A one-dimensional cluster ABCD with contact forces

The real line holds one particle A of mass 1, one particle B of mass 2, one particle C of mass 2 and a fixed centre D. H = Σpᵢ²/2mᵢ + Σgᵢⱼδ(xᵢ − xⱼ) over six pairs (ħ = 1), where g(AB) = −2, g(AC) = 2, g(AD) = −1, g(BC) = −3, g(BD) = −3 and g(CD) = −2. Is ABCD stable, and where is the bottom E of its spectrum?

Decimal bounds, including those on the margin of stability, are rounded outwards (lower ones down, upper ones up). Percentages come from the printed bounds.

A pair of reduced mass μ has the cusp exp(−κ|x|), with κ = −μg: κ(AB) = 2 × 2/3 = 4/3, κ(AC) = −2 × 2/3 = −4/3, κ(AD) = 1 × 1 = 1, κ(BC) = 3 × 1 = 3, κ(BD) = 3 × 2 = 6 and κ(CD) = 2 × 2 = 4. So AB is bound at −½ × 4/3 × 2 = −4/3, AD is bound at −½ × 1 × 1 = −1/2, BC is bound at −½ × 3 × 3 = −9/2, BD is bound at −½ × 6 × 3 = −9 and CD is bound at −½ × 4 × 2 = −4.

Share each particle's kinetic energy equally among its attractive pairs (two for A, three for B, two for C), which then have reduced masses μ(AB) = 3/2, μ(AD) = 2, μ(BC) = 12/5, μ(BD) = 6 and μ(CD) = 4. Dropping the AC repulsion leaves E ≥ −Σμg²/2 = −249/5 = −49.8000.

Barta: E is at least the least Hψ/ψ of any positive ψ. The product ψ of the six cusps cancels every δ, and decays in each gap at the rate a = Σκ of the pairs spanning it. With vᵢ = −∂ᵢ ln ψ/mᵢ, the twelve orderings up to reflection have
ordering | a | v | Hψ/ψ = −Σ½mv² | probability, rounded to sum to 1
ABCD | 1, 26/3, 11 | −1, −23/6, −7/6, 0 | −149/9 | 0.1201
ABDC | 1, 26/3, 17/3 | −1, −23/6, 0, 17/6 | −209/9 | 0.2332
ACBD | 1, 28/3, 11 | −1, −25/6, −5/6, 0 | −167/9 | 0.1116
ACDB | 1, 28/3, 31/3 | −1, −25/6, 0, 31/6 | −401/9 | 0.1188
ADBC | 1, 10, 17/3 | −1, 0, 13/6, 17/6 | −119/9 | 0.2021
ADCB | 1, 10, 31/3 | −1, 0, −1/6, 31/6 | −245/9 | 0.1108
BACD | 31/3, 26/3, 11 | −31/6, 5/3, −7/6, 0 | −265/9 | 0.0116
BADC | 31/3, 26/3, 17/3 | −31/6, 5/3, 0, 17/6 | −325/9 | 0.0226
BCAD | 31/3, 10, 11 | −31/6, 1/6, −1, 0 | −245/9 | 0.0101
BDAC | 31/3, 28/3, 17/3 | −31/6, 0, 11/3, 17/6 | −373/9 | 0.0210
CABD | 17/3, 28/3, 11 | −17/6, −11/3, −5/6, 0 | −139/9 | 0.0197
CBAD | 17/3, 10, 11 | −17/6, −13/6, −1, 0 | −119/9 | 0.0184
The least value, in ACDB, proves E ≥ −401/9 ≥ −44.5556. The probabilities go as 1/Πa, and averaging with their unrounded values gives E ≤ −23.3048.

The v need not be a gradient. Squaring ∂ᵢ + mᵢvᵢ proves E ≥ −max Σ½mv² whenever the separation speeds of two neighbours, before and after their exchange, add up to at least −2g: 4 for AB, −4 for AC, 2 for AD, 6 for BC, 6 for BD and 4 for CD. The centre D keeps v = 0. The optimum rounds to this, with v reversed and negated in mirror images.
ordering | v | Σ½mv²
ABCD | −2.03, −4.69, −0.92, 0 | 24.90295
ABDC | −1.84, −3.7, 0, 3.08 | 24.8692
ACBD | −1.19, −4.41, −2.18, 0 | 24.90855
ACDB | −0.78, −3.16, 0, 3.82 | 24.8822
ADBC | −1.51, 0, 2.3, 4.3 | 24.92005
ADCB | −1.22, 0, 0.84, 4.84 | 24.8754
BACD | −4.46, 2.2, −1.6, 0 | 24.8716
BADC | −4.21, 1.65, 0, 2.4 | 24.84535
BCAD | −4.92, −0.58, −0.78, 0 | 24.847
BDAC | −3.76, 0, 3.65, 2.03 | 24.91975
CABD | −3.36, −4.14, −2.24, 0 | 24.877
CBAD | −4.25, −2.59, −0.49, 0 | 24.89065
In ABDC, for instance, AB has −1.86 + 5.86 = 4 with BADC, BD has 3.7 + 2.3 = 6 with ADBC and DC has 3.08 + 0.92 = 4 with ABCD. Hence E ≥ −24.92005.

For an upper bound, let the rate in a gap depend freely on the two groups that it separates: a = 1.3 for A–BCD, 9.1 for B–ACD, 6.6 for C–ABD, 12.2 for D–ABC, 9.2 for AB–CD, 8.8 for AC–BD and 11.1 for AD–BC.
ordering | probability, rounded to sum to 1 | v | Σ½mv² | contacts Σga
ABCD | 0.1098 | −1.3, −3.95, −1.5, 0 | 18.70 | −2.6 − 27.6 − 24.4 = −54.6
ABDC | 0.2029 | −1.3, −3.95, 0, 3.3 | 27.34 | −2.6 − 27.6 − 13.2 = −43.4
ACBD | 0.1148 | −1.3, −3.75, −1.7, 0 | 17.80 | 2.6 − 26.4 − 36.6 = −60.4
ACDB | 0.1538 | −1.3, −3.75, 0, 4.55 | 35.61 | 2.6 − 17.6 − 27.3 = −42.3
ADBC | 0.1682 | −1.3, 0, 2.25, 3.3 | 16.80 | −1.3 − 33.3 − 19.8 = −54.4
ADCB | 0.1220 | −1.3, 0, 1, 4.55 | 22.55 | −1.3 − 22.2 − 27.3 = −50.8
BACD | 0.0157 | −4.55, −0.1, −1.5, 0 | 22.96 | −18.2 + 18.4 − 24.4 = −24.2
BADC | 0.0290 | −4.55, −0.1, 0, 3.3 | 31.60 | −18.2 − 9.2 − 13.2 = −40.6
BCAD | 0.0130 | −4.55, −1, −1.1, 0 | 22.31 | −27.3 + 22.2 − 12.2 = −17.3
BDAC | 0.0303 | −4.55, 0, 2.2, 3.3 | 34.01 | −27.3 − 8.8 + 13.2 = −22.9
CABD | 0.0226 | −3.3, −2.2, −1.7, 0 | 16.20 | 13.2 − 17.6 − 36.6 = −41
CBAD | 0.0179 | −3.3, −2.25, −1.1, 0 | 16.56 | −19.8 − 22.2 − 12.2 = −54.2
The unrounded entries give E ≤ −24.0037, and sums of 3, 8 and 24 such functions give −24.0790, −24.2597 and −24.3531 (1.2 s).

Against E ≤ −24.3531, relative gaps are 104% for shared kinetic energy, 83% for Barta and 2.2% for the unrounded v, whose bound is −24.8879 (30 ms). Dropping the AC repulsion lowers that to −27.528. Uncertified, the optimum's multipliers (and the trial state) give probability 0.198 (0.203) to ABDC, 0.197 (0.172) to ACDB and 0.138 (0.157) to ADBC, the trial state's three likeliest orderings, while ⟨δ⟩ is 1.50 (1.30) for AB, 0.84 (0.92) for AC, 1.30 (1.29) for AD, 4.73 (4.59) for BC, 7.23 (7.14) for BD and 5.64 (5.73) for CD.

The same bound on the fragments gives thresholds of at least −23.7981 for A + BCD, at least −12.5937 for C + ABD, −9 for AC + BD, −16/3 for AB + CD, −5 for AD + BC, at least −4.9949 for D + ABC and at least −4.0001 for B + ACD. So ABCD is stable, by at least 0.5550, or about 2.3% of |E|.